Order of two Bloch levels at M in a hexagonal lattice with plane group p6mm

A particle in the infinite continuum has H = −∇² + V, with

V = 0.2 C₁
C₁ = cos x + cos y + cos(x − y)

The coordinates are the phases bᵢ·r of the cell's reciprocal basis, so ∇² = ∂x² + ∂x∂y + ∂y², with energies in units of ħ²b₁²/2m. Reciprocal vectors G = (h, j) have integer entries, and |G|² = h² + hj + j².

At Bloch vector k = (1/2, 0), sector A is even under (x, y) → (x, x − y), and odd under (−x, −x + y). Sector B is even under (−x, −x + y) and (x, x − y). Bound their lowest levels, E_A and E_B, and Δ = E_B − E_A.

Bounds are rounded outwards (lower ones down, upper ones up). Percentages, and bounds on Δ for this V, come from the printed numbers.

Term by term V ≥ −(0.2×3) = −0.6, and subdividing the cell proves V ≥ v = −0.301.

Sector A has symmetrized waves of kinetic energy 0.25, 1.75, 2.25, …, of which six are needed.

function | kinetic energy t | mean square
f₁ = sin(x/2) | 0.25 | 1/2
f₂ = sin(3x/2 − y) + sin(x/2 + y) | 1.75 | 1
f₃ = sin(3x/2) | 2.25 | 1/2
f₄ = sin(3x/2 − 2y) − sin(x/2 − 2y) | 3.25 | 1
f₅ = sin(5x/2 − y) + sin(3x/2 + y) | 4.75 | 1
f₆ = sin(5x/2 − 2y) + sin(x/2 + 2y) | 5.25 | 1

C₁f₁ = −(1/2) f₁ + (1/2) f₂ + (1/2) f₃
Vf₁ = −0.1 f₁ + 0.1 f₂ + 0.1 f₃
C₁f₂ = f₁ + f₃ + (1/2) f₄ + (1/2) f₅ + (1/2) f₆
Vf₂ = 0.2 f₁ + 0.2 f₃ + 0.1 f₄ + 0.1 f₅ + 0.1 f₆

So f₁ has energy θ = 0.25 − 0.1 = 0.15, and squared couplings (after normalization) w₂ = 0.1²×2 = 0.02 and w₃ = 0.1² = 0.01. Orthogonal to f₁ and f₂, H ≥ t + v ≥ 2.25 − 0.301 = 1.949. So E = 0.1333 is a lower bound if the Schur complement of H − E on f₁ and f₂ is nonnegative. Each other function lowers that by at most the product of its couplings over t + v − E, which leaves 1/2 × [[a, b], [b, c]], with
a = 0.0167 − 0.01/1.8157 ≥ 0.01119
c = 3.2334 − 0.04/1.8157 − 0.02/2.8157 − 0.02/4.3157 − 0.02/4.8157 ≥ 3.19547
|b| = |0.2 − 0.02/1.8157| ≤ 0.18899
As a > 0 and ac ≥ b², E_A ≥ 0.1333. From above, f₁ + u f₂ has energy (0.15 + 0.4 u + 3.5 u²)/(1 + 2 u²), and u = −0.062 gives E_A ≤ 0.1376.

Sector B starts at t = 0.25, 0.75, 1.75, …, of which five are needed.

function | t | mean square
g₁ = cos(x/2) | 0.25 | 1/2
g₂ = cos(x/2 − y) | 0.75 | 1/2
g₃ = cos(3x/2 − y) + cos(x/2 + y) | 1.75 | 1
g₄ = cos(3x/2) | 2.25 | 1/2
g₅ = cos(3x/2 − 2y) + cos(x/2 − 2y) | 3.25 | 1

C₁g₁ = (1/2) g₁ + g₂ + (1/2) g₃ + (1/2) g₄
Vg₁ = 0.1 g₁ + 0.2 g₂ + 0.1 g₃ + 0.1 g₄
C₁g₂ = g₁ + (1/2) g₃ + (1/2) g₅
Vg₂ = 0.2 g₁ + 0.1 g₃ + 0.1 g₅

Here θ = 0.25 + 0.1 = 0.35, and w₂ = 0.2² = 0.04, w₃ = 0.1²×2 = 0.02 and w₄ = 0.1² = 0.01. Keeping g₁ and g₂, with E = 0.255 below 1.75 − 0.301:
a = 0.095 − 0.02/1.194 − 0.01/1.694 ≥ 0.0723
c = 0.495 − 0.02/1.194 − 0.02/2.694 ≥ 0.4708
|b| = |0.2 − 0.02/1.194| ≤ 0.1833
As a > 0 and ac ≥ b², E_B ≥ 0.255. From above, g₁ + u g₂ has energy (0.35 + 0.4 u + 0.75 u²)/(1 + u²), and u = −0.41 gives E_B ≤ 0.268.

So far 0.1174 ≤ Δ ≤ 0.1347, which already puts A lower. Now let P project on a sector's n functions of least kinetic energy, listed above or not. Ritz's upper bound ignores the rest. Schur's lower bound keeps the couplings to them, but lowers V to −0.301 among them. Aronszajn's lowers W = V + 0.301 ≥ 0 to WP(PWP)⁻¹PW, and also bounds the second level, which Temple's inequality needs.

sector | n | Ritz (upper) | Schur | Aronszajn | Temple | (upper − best lower)/splitting | time
A | 1 | 0.150 | 0.129 | 0.131 | 0.128 | 15% | 3 ms
A | 3 | 0.133975 | 0.133884 | 0.133887 | 0.133746 | 0.071% | 3 ms
A | 7 | 0.13389278 | 0.13389270 | 0.13389270 | 0.13389241 | 6.4×10⁻⁵% | 3 ms
B | 1 | 0.35 | 0.17 | 0.21 | 0.11 | 113% | 3 ms
B | 3 | 0.2631 | 0.2575 | 0.2578 | 0.2429 | 4.3% | 3 ms
B | 7 | 0.2582947 | 0.2582902 | 0.2582903 | 0.2582453 | 0.0035% | 3 ms
B | 16 | 0.25829051 | 0.25829050 | 0.25829050 | 0.25829050 | 8.0×10⁻⁶% | 3 ms

Hence 0.12439772 ≤ Δ ≤ 0.12439781, and A is lower. Among all the levels at this k (uncertified), E_A is band 1 and E_B is band 2.

First-order perturbation theory gives Δ = 0.2. Second order gives 0.15 − 0.02/1.5 − 0.01/2 ≈ 0.1317 for A, which is provably too low, by about 1.8% of |Δ|. For B it gives 0.35 − 0.04/0.5 − 0.02/1.5 − 0.01/2 ≈ 0.2517, which is provably too low, by about 5.3% of |Δ|.

With λV in place of V, the two unrounded second-order sums predict Δ ≈ 0.2 λ − 0.08 λ².

λ | predicted | certified Δ
−1 | −0.280 | [−0.265, −0.264]
0.25 | 0.0450 | [0.0449, 0.0450]
0.5 | 0.0800 | [0.0798, 0.0799]
1 | 0.120 | [0.124, 0.125]
2 | 0.0800 | [0.156, 0.157]
4 | −0.480 | [0.159, 0.160]